A moment hierarchy for spins 5/2 on a polyhedron of 4 triangles and 4 quadrilaterals

All 8 sites have spin s = 5/2. H = Σ J Sᵢ·Sⱼ over 14 bonds:
J = 1 on 1–2, 1–7, 1–8, 2–3, 2–4, 3–4, 3–5, 3–8, 4–5, 4–7, 5–6, 6–7, 6–8, 7–8
It has 1,679,616 states and 8 site symmetries. Enclose its ground-state energy E₀.

Bounds are rounded outwards (lower ones down, upper ones up). Gaps and percentages come from the printed bounds.

Luttinger–Tisza. As a matrix, J + diag(μ) ⪰ 0 for μ = 3 on {1,2,5,6} and 2 on {3,4,7,8}. Then H + ½Σ μSᵢ² is a sum of squares, and E₀ ≥ −½Σ μ s(s+1) = −½(4×3×8.75 + 4×2×8.75) ≥ −87.500. With s² instead, unentangled states have ⟨H⟩ ≥ −62.500.

Or split H into solvable pieces and their symmetry images, and add up the minima. S(A) sums the spins on the sites A:
  0.5 S(1,3)·S(2,8) ≥ −0.5×5×(5 + 1) = −15; likewise S(1,4)·S(2,7), S(3,6)·S(5,8) and S(4,6)·S(5,7)
  0.25 S(1,7,8)² ≥ 0.25×(1/2)×(3/2) = 0.1875; likewise S(2,3,4)², S(3,4,5)² and S(6,7,8)²
Pairs in several pieces get their full J: 2×0.5 = 1 on 1–2, 1–7, 3–4, 3–8 (and pairs equivalent by symmetry). Subtract the squares' s(s+1) terms, 3×8.75 = 26.25. So E₀ ≥ −4×15 + 4×0.1875 − 26.25 = −85.5. Luttinger–Tisza's optimum would make 0.5 S(1,3)·S(2,8) ≈ −17.5, below its minimum.

From above, couple spins of sizes a and b to c (a ⊗ b → c), step by step. In a coupled state Sᵢ acts as gᵢS(A) (projection theorem), with g = 1 at first. Joining A to B adds the energy K times the product S(A)·S(B), where K = Σ J gᵢgⱼ over the bonds between them:
  Align S(1,4,6) to 15/2: g = 1/3.
  Align S(2,5,8) to 15/2: g = 1/3.
  S(2,5,8) with S₃, 15/2 ⊗ 5/2 → 5: product (30 − 63.75 − 8.75)/2 = −21.25, K = 3×1×(1/3) = 1, energy −21.25; g scales by (63.75 − 21.25)/30 = 17/12 and −5/12.
  S(2,3,5,8) with S₇, 5 ⊗ 5/2 → 15/2: product (63.75 − 30 − 8.75)/2 = 12.5, K = 1×(17/36) = 17/36, energy 425/72; g scales by (30 + 12.5)/63.75 = 2/3 and 1/3.
  S(1,4,6) with S(2,3,5,7,8), 15/2 ⊗ 15/2 → 0: product (0 − 63.75 − 63.75)/2 = −63.75, K = 6×1×(17/54)×(1/3) + 3×1×(1/3)×(1/3) + 1×(−5/18)×(1/3) = 47/54, energy −3995/72.
So E₀ ≤ −21.25 + 425/72 − 3995/72 = −425/6, with S = 0.

Matrix-product states of spin 0 keeping 10, 30, 100 and 146 multiplets (1 s) certify E₀ ≤ −71.714, −72.290, −72.3102 and −72.3102. From below, minimize ⟨H⟩ over moments that obey ⟨O†O⟩ ≥ 0 for O in a growing span of operators, and two commutator conditions that any ground state meets. Quadratics are Sᵢ·Sⱼ, Sᵢ×Sⱼ and the symmetric traceless tensors SᵢᵃSⱼᵇ (also with i = j). Gaps are relative to the best trial energy, −72.3102:
  the identity and the 8 spins, which is Luttinger–Tisza with the best μ (8 moments, <0.1 s): E₀ ≥ −87.500, gap 21%
  + quadratics on the 14 bonds (64 moments, <0.1 s): E₀ ≥ −72.740, gap 0.59%
  + quadratics on 26 pairs within distance 2 (84 moments, 0.1 s): E₀ ≥ −72.590, gap 0.39%
  + quadratics on all 28 pairs (84 moments, 0.1 s): E₀ ≥ −72.588, gap 0.38%
  + ⟨[H, Sᵢ·Sⱼ×Sₖ]⟩ = 0 (84 moments, <0.1 s): E₀ ≥ −72.566, gap 0.35%
  + ⟨[O†, [H, O]]⟩ ≥ 0 (84 moments, 0.3 s): E₀ ≥ −72.462, gap 0.21%
  + Sᵢ(Sⱼ·Sₖ) and Sᵢ·Sⱼ×Sₖ on connected sites (460 moments, 0.8 s): E₀ ≥ −72.3129, gap 0.0037%
So −9.03912 ≤ E₀/8 ≤ −9.03877. Entanglement gains at least −62.5 + 72.3102 = 9.8102, and the enclosure's width, 0.0027, is 0.028% of that.

The quadratics gain 14.912 in reaching −72.588. That bound falls to −73.681 (7% of the gain lost) without Sᵢ·Sⱼ, falls to −83.320 (72% of the gain lost) without Sᵢ×Sⱼ and falls to −72.593 (under 1% of the gain lost) without the tensors.

Uncertified mean ⟨Sᵢ·Sⱼ⟩ in the last relaxation (trial state in brackets):
  distance 1: −7.06 (−7.06) on 2 pairs like 1–2, −6.60 (−6.60) on 8 pairs like 1–7, 4.76 (4.76) on 2 pairs like 3–4, −7.46 (−7.46) on 2 pairs like 3–8
  distance 2: 5.76 (5.76) on 8 pairs like 1–3, 6.08 (6.08) on 2 pairs like 1–6, −4.37 (−4.38) on 2 pairs like 3–7
  distance 3: −6.10 (−6.10) on 2 pairs like 1–5
The pieces' gap of 18% arises as the trial state's unrounded correlations give 0.5 S(1,3)·S(2,8) ≈ −13.9 against −15 and 0.25 S(1,7,8)² ≈ 2.3 against 0.1875.

With ⟨H⟩ at most the trial energy, quadratics and commutators certify that in any ground state ⟨Sᵢ·Sⱼ⟩, averaged over the 2 pairs like 3–4, is in [3.59, 5.03], out of [−8.75, 6.25]. Likewise S(S+1) ≤ 0.6, so the total spin is 0.